Casimir bounds for spins 3/2 on a doubly bridged pair of tetrahedra

All 8 sites have spin s = 3/2. H = Σ J Sᵢ·Sⱼ over 14 bonds:
J = 2 on 3–6, 4–5
J = 1 on 1–2, 1–3, 1–4, 2–3, 2–4, 3–4, 5–6, 5–7, 5–8, 6–7, 6–8, 7–8
Bound E₀, the lowest of its 65,536 energies, by splitting H into solvable pieces.

Bounds are rounded outwards (lower ones down, upper ones up). Gaps, the slack and its shares come from the printed numbers.

If H is a sum of pieces, E₀ is at least the sum of their lowest eigenvalues. S(A) sums the spins on the sites A, so S(A)² = Σ s(s+1) + 2Σ Sᵢ·Sⱼ. Two such spins of sizes a and b, coupled to c (written a ⊗ b → c), have S(A)·S(B) = [c(c+1) − a(a+1) − b(b+1)]/2. Images are under the 16 symmetries generated by (7 8), (3 4)(5 6), (1 2) and (1 7)(2 8)(3 5)(4 6).

Minimizing each bond, E₀ ≥ −12×(3/2)×(3/2 + 1) − 2×2×(3/2)×(3/2 + 1) = −60. That would need S₃·S(1,2,4,6) = −4×3.75 = −15, below its minimum −10.5.

A star is a site with some of its neighbours. A linear program shares the couplings among stars:
  0.5 S₁·S(2,3,4) ≥ −0.5×(3/2)×(9/2 + 1) = −4.125; likewise S₂·S(1,3,4), S₇·S(5,6,8) and S₈·S(5,6,7)
  0.5 S₃·S(1,2,6) ≥ −0.5×(3/2)×(9/2 + 1) = −4.125; likewise S₄·S(1,2,5), S₅·S(4,7,8) and S₆·S(3,7,8)
  0.5 S₃·S(4,6) ≥ −0.5×(3/2)×(3 + 1) = −3; likewise S₄·S(3,5), S₅·S(4,6) and S₆·S(3,5)
Pairs in several pieces get their full J: 2×0.5 = 1 on 1–2, 1–3, 3–4; 4×0.5 = 2 on 3–6 (and pairs equivalent by symmetry). So E₀ ≥ −4×4.125 − 4×4.125 − 4×3 = −45. No weights do better: ⟨Sᵢ·Sⱼ⟩ = −3.75 on 1–2, 3–6, 4–5, 7–8; −2.25 on 1–3, 1–4, 2–3, 2–4, 3–4, 5–6, 5–7, 5–8, 6–7, 6–8 obeys all such inequalities at this energy. But it makes S(1,2,3,4)² = 15 + 2×(−3.75 − 5×2.25) = −15, below its minimum 0.

Adding triangles and tetrahedra:
  0.5 S(1,2,3,4)² ≥ 0; likewise S(5,6,7,8)²
  2 S₃·S₆ ≥ −2×(3/2)×(3/2 + 1) = −7.5; likewise S₄·S₅
Subtract the squares' s(s+1) terms, 4×3.75 = 15. So E₀ ≥ −2×7.5 − 15 = −30. Bicliques such as S(1,2)·S(3,4) gain nothing.

S(A)², S(B)² and S(A)·S(B) commute, so mixed pieces are solvable too, bonded or not:
  (1/2) S₃·S(1,2,4,6) + (1/8) S(1,2,4,6)² is least at 3/2 ⊗ 3 → 3/2: (1/2)×(−6) + (1/8)×12 = −3/2 [4 images]
  −(1/4) S₃·S(5,7,8) + (1/8) S(5,7,8)² is least at 3/2 ⊗ 3/2 → 3: −(1/4)×(9/4) + (1/8)×(15/4) = −3/32 [4 images]
  S₃·S₆ ≥ −(3/2)×(3/2 + 1) = −15/4; likewise S₄·S₅
Pairs in several pieces get their full J: 4×1/4 = 1 on 1–2; 1/2 + 2×1/4 = 1 on 1–3; 1/4 − 1/4 = 0 on 1–5; 2×1/2 = 1 on 3–4; 2×1/4 − 2×1/4 = 0 on 3–5; 1 + 2×1/2 = 2 on 3–6 (and pairs equivalent by symmetry). Subtract the squares' s(s+1) terms, (7/2)×(15/4) = 105/8. So E₀ ≥ −4×3/2 − 4×3/32 − 2×15/4 − 105/8 = −27.

Any state's mean energy bounds E₀ from above. A collinear state with 2, 3, 5, 7 down frustrates 1–4, 2–3, 5–7, 6–8 and gives −2×4.5 − 8×2.25 + 4×2.25 = −18. In a coupled state Sᵢ acts as gᵢS(A) (projection theorem), with g = 1 at first. Joining A to B adds the energy K times the product S(A)·S(B), where K = Σ J gᵢgⱼ over the bonds between them:
  Align S(3,5) to 3: g = 1/2.
  Align S(4,6) to 3: g = 1/2.
  S₇ with S₈, 3/2 ⊗ 3/2 → 0: product (0 − 3.75 − 3.75)/2 = −3.75, K = 1, energy −3.75.
  S₁ with S₂, 3/2 ⊗ 3/2 → 0: product (0 − 3.75 − 3.75)/2 = −3.75, K = 1, energy −3.75.
  S(3,5) with S(4,6), 3 ⊗ 3 → 0: product (0 − 12 − 12)/2 = −12, K = 2×1×(1/2)×(1/2) + 2×2×(1/2)×(1/2) = 1.5, energy −18.
So E₀ ≤ −2×3.75 − 18 = −25.5, with S = 0.

method | certified E₀ | relative gap to −25.862
14 bonds | ≥ −60.000 | 132%
+ 60 stars | ≥ −45.000 | 74%
+ 10 triangles and tetrahedra | ≥ −30.000 | 16%
+ 7 bicliques | ≥ −30.000 | 16%
10 pieces as above | ≥ −27.000 | 4.4%
SDP, ⟨O†O⟩ ≥ 0 for O linear in the spins (7 moments, <0.1 s) | ≥ −30.001 | 16%
SDP, O quadratic (67 moments, <0.1 s) | ≥ −25.898 | 0.14%
collinear | ≤ −18.000 | 30%
coupled | ≤ −25.500 | 1.4%
matrix-product state (4 multiplets kept, S = 0, 0.6 s) | ≤ −25.862 | 0

Uncertified ⟨Sᵢ·Sⱼ⟩, averaged over images, in the matrix-product state (coupled state in brackets): −3.75 (−3.75) on 1–2, 0.00 (0.00) on 1–3, −2.56 (−3.00) on 3–4, −3.31 (−3.00) on 3–6. The last split's slack, −25.862 + 27 = 1.138, divides among its pieces by how far their means in that state (from unrounded correlations) exceed their minima:
piece | mean | minimum | share with images
S₃·S₆ | −3.31 | −3.75 | 77%
−0.25 S₃·S(5,7,8) + 0.125 S(5,7,8)² | −0.061 | −3/32 | 12%
0.5 S₃·S(1,2,4,6) + 0.125 S(1,2,4,6)² | −1.468 | −1.5 | 11%